Proving the ground-state spin of ions of spin 1 and 3/2 joined by a ligand at 120° as the crystal field varies

The cluster has seven orbitals and nine electrons, with model parameters in eV:
- ion A: orbitals d₁ and d₂ at ε = −5; U = 6, J = 1
- ligand L: orbitals x and y at ε = −8; U = 4, J = 0.8
- ion B: orbitals d₁, d₂ and d₃ at ε = −9; U = 6, J = 1
Each atom has Σ εᵢnᵢ + U Σ nᵢ↑nᵢ↓, plus Kanamori's (U − 5J/2)nᵢnⱼ − 2J Sᵢ·Sⱼ + J(c†ᵢ↑c†ᵢ↓cⱼ↓cⱼ↑ + h.c.) for each pair of its orbitals. The hopping −t Σσ (c†ᵢσ cⱼσ + h.c.) has t = 0.52 for A(d₁)–L(x); t = −0.52 for B(d₁)–L(x); t = 0.3 for A(d₁)–L(y) and B(d₁)–L(y).

Let H(λ) be this Hamiltonian with λ eV added to the levels of A(d₁) and B(d₁). E(S) is the finite model's lowest energy with nine electrons and total spin S. Which spin is lowest at each point of 3 ≤ λ ≤ 5?

Lower bounds are rounded down, intervals where the spin is proved are rounded inwards, and those that contain a crossing outwards. Percentages come from the printed intervals.

Values on a grid prove nothing in between, but each E is a minimum of functions linear in λ, and so is concave. It therefore lies above the chord through any two lower bounds, between their points, and below the straight line ⟨H(λ)⟩ of any one trial state, whose slope is that state's occupation of the raised orbitals. The lower bounds below come from verified Cholesky factorizations (the numbers of multiplets are 490 for S = 1/2 and 224 for S = 3/2; 0.4 s in all), and the lines from the lowest state at each point, rounded upwards.

λ | E(1/2) ≥ | line above E(1/2) | E(3/2) ≥ | line above E(3/2) | other spins ≥
3 | −35.0898 | −41.123 + 2.0111λ | −35.3405 | −38.5751 + 1.0783λ | −35.0895
3.5 | −34.5400 | −34.9582 + 0.1196λ | −34.8055 | −38.5238 + 1.0624λ | −34.0843
3.78 | −34.5085 | −34.9089 + 0.106λ | −34.5091 | −38.499 + 1.0556λ | −33.5216
5 | −34.4054 | −34.742 + 0.0674λ | −33.2345 | −38.4146 + 1.0361λ | −31.0718

The lines above E(3/2) from λ = 3 and 3.5 meet at λ ≈ 3.22642, at a height of −35.0961. The nearest rival chord, under E(1/2), is at −34.8408 there and clears both ends too, so S = 3/2 on that whole interval. Between λ = 5 and 3.78, the chord under E(3/2) minus the line −34.742 + 0.0674λ above E(1/2) goes from 1.1705 to −0.021872, which gives S = 1/2 from 5 down to 3.803. The points were chosen one at a time, each near the middle of a long stretch that was still open. Using every interval's chords and the lines from its two ends, they decide this much:

point added | proved | share of the range left open
3 and 5 | S = 3/2 on (3, 3.34); S = 1/2 on (3.82, 5) | 24%
3.5 | S = 3/2 on (3, 3.772); S = 1/2 on (3.787, 5) | 0.75%
3.78 | S = 3/2 on (3, 3.7803); S = 1/2 on (3.781, 5) | 0.035%

The quartet and the doublet cross somewhere in 3.7803 ≤ λ ≤ 3.7810. At λ = 3.78 their lines' slopes are 1.0556 and 0.106, so raising λ favours the doublet.